The saturation field of the spin-(1, ½) XXZ comb with biquadratic exchange

Each cell n ∈ ℤ has spins aₙ and bₙ of lengths 1 and ½ (ħ = 1), and

H = H₀ − h Sᶻ_total, with H₀ = Σₙ [aˣₙaˣₙ₊₁ + aʸₙaʸₙ₊₁ + 2 (aᶻₙaᶻₙ₊₁ + aᶻₙbᶻₙ) + aˣₙbˣₙ + aʸₙbʸₙ − (aₙ·aₙ₊₁)²].

Bracket h_sat, the least h at which the polarized state is a ground state.

Bounds and percentage ranges are rounded outwards (lower ends down, upper ends up), but values after ≈ are rounded to the nearest. Excesses come from the printed numbers.

The polarized state has ⟨H₀⟩ = 2 × 1 + 2 × 1/2 − 1 = 2 per cell. A magnon (one spin lowered by a step) of momentum k costs an eigenvalue of h + T, where the Hermitian matrix T has

T_aa = −5 + 2 cos k, T_bb = −2, T_ab = 0.5√2.

With u = cos k, det(h + T) = h² + 2uh − 7h − 4u + 9.5. This is h² − 5h + 5.5 at k = 0 and h² − 9h + 13.5 at k = π. Over all k, the largest root in h occurs at k = π. Below it a magnon lowers the energy, so h_sat ≥ h₁ = (9 + 3√3)/2 ≈ 7.09808.

N magnons that change H₀ by E prove h_sat ≥ −E/N. A site named twice is lowered twice. On Bloch sums of the magnon pairs a₁a₁, a₁a₂, a₁a₃ and a₁a₄ with momentum 0, H₀ changes by [[−14, 4, 0, 0], [4, −9, 2, 0], [0, 2, −10, 2], [0, 0, 2, −10]], with lowest level at most −16.3896, so h_sat ≥ 8.1948, above h₁. Each row below limits the span from the first magnon to the last, in sites ordered a₁, b₁, a₂, …, which cramps the larger N.

N | greatest span | states | momentum | mean span | h_sat ≥ | above h₁?
2 | 48 | 97 | 0 | 0.7 | 8.2332 | yes
3 | 24 | 600 | π | 11.8 | 7.8253 | yes
4 | 12 | 644 | 0 | 8.2 | 8.0315 | yes
5 | 8 | 404 | π | 7.5 | 6.7876 | no
6 | 6 | 144 | 0 | 5.7 | 5.1668 | no

The two magnons favour a₁a₁ (70%), a₁a₂ (26%) and a₁a₃ (3.2%), with the rest spread over other configurations.

From above, H is the sum of the translates of

K = aˣ₁aˣ₂ + aʸ₁aʸ₂ + 2 (aᶻ₁aᶻ₂ + aᶻ₁bᶻ₁) + aˣ₁bˣ₁ + aʸ₁bʸ₁ − (a₁·a₂)² − h[(1/2) (aᶻ₁ + aᶻ₂) + bᶻ₁],

whose polarized state lies below all its states with 1, 2, 3 and 4 magnons beyond h ≈ 7.372, 8.9363, 4.530 and 1.578 respectively (no larger number needs more than the highest of these), so h_sat ≤ 8.937. Longer runs of sites, and added terms that cancel between translates, give these upper bounds:

best cluster tried of each length | equal shares | best terms added | excess over 8.2332 | time
a₁b₁a₂ | 8.937 | 8.739 | 6.1% | 0.07 s
a₁…b₂ | 8.735 | 8.735 | 6.1% | 0.08 s
a₁…a₃ | 10.407 | 8.427 | 2.4% | 0.2 s
a₁…b₃ | 10.015 | 8.425 | 2.3% | 0.3 s
a₁…a₄ | 10.134 | 8.308 | 0.91% | 2 s

So 8.2332 ≤ h_sat ≤ 8.308, which exceeds h₁ by 15.9 to 17.1%. The lower bound comes from the row with N = 2 and greatest span 48, and the upper from the row a₁…a₄, by separate certificates that are not printed.

With coupling g on (aₙ·aₙ₊₁)², and 2, 3 and 4 magnons kept within spans of only 32, 16 and 10 sites, which can understate or hide their binding:

g | h₁ | reached at | from 2 to 4 magnons | best upper bound on a₁…b₃
−0.25 | (9 + 3√3)/2 ≈ 7.0981 | k = π | not needed | 7.0981
−0.5 | (9 + 3√3)/2 ≈ 7.0981 | k = π | 7.1507 (N = 2) | 7.2276
−1.5 | (9 + 3√3)/2 ≈ 7.0981 | k = π | 9.4406 (N = 2) | 9.6452
−2 | (9 + 3√3)/2 ≈ 7.0981 | k = π | 10.6693 (N = 2) | 10.8772
−3 | (9 + 3√3)/2 ≈ 7.0981 | k = π | 13.1475 (N = 2) | 13.3560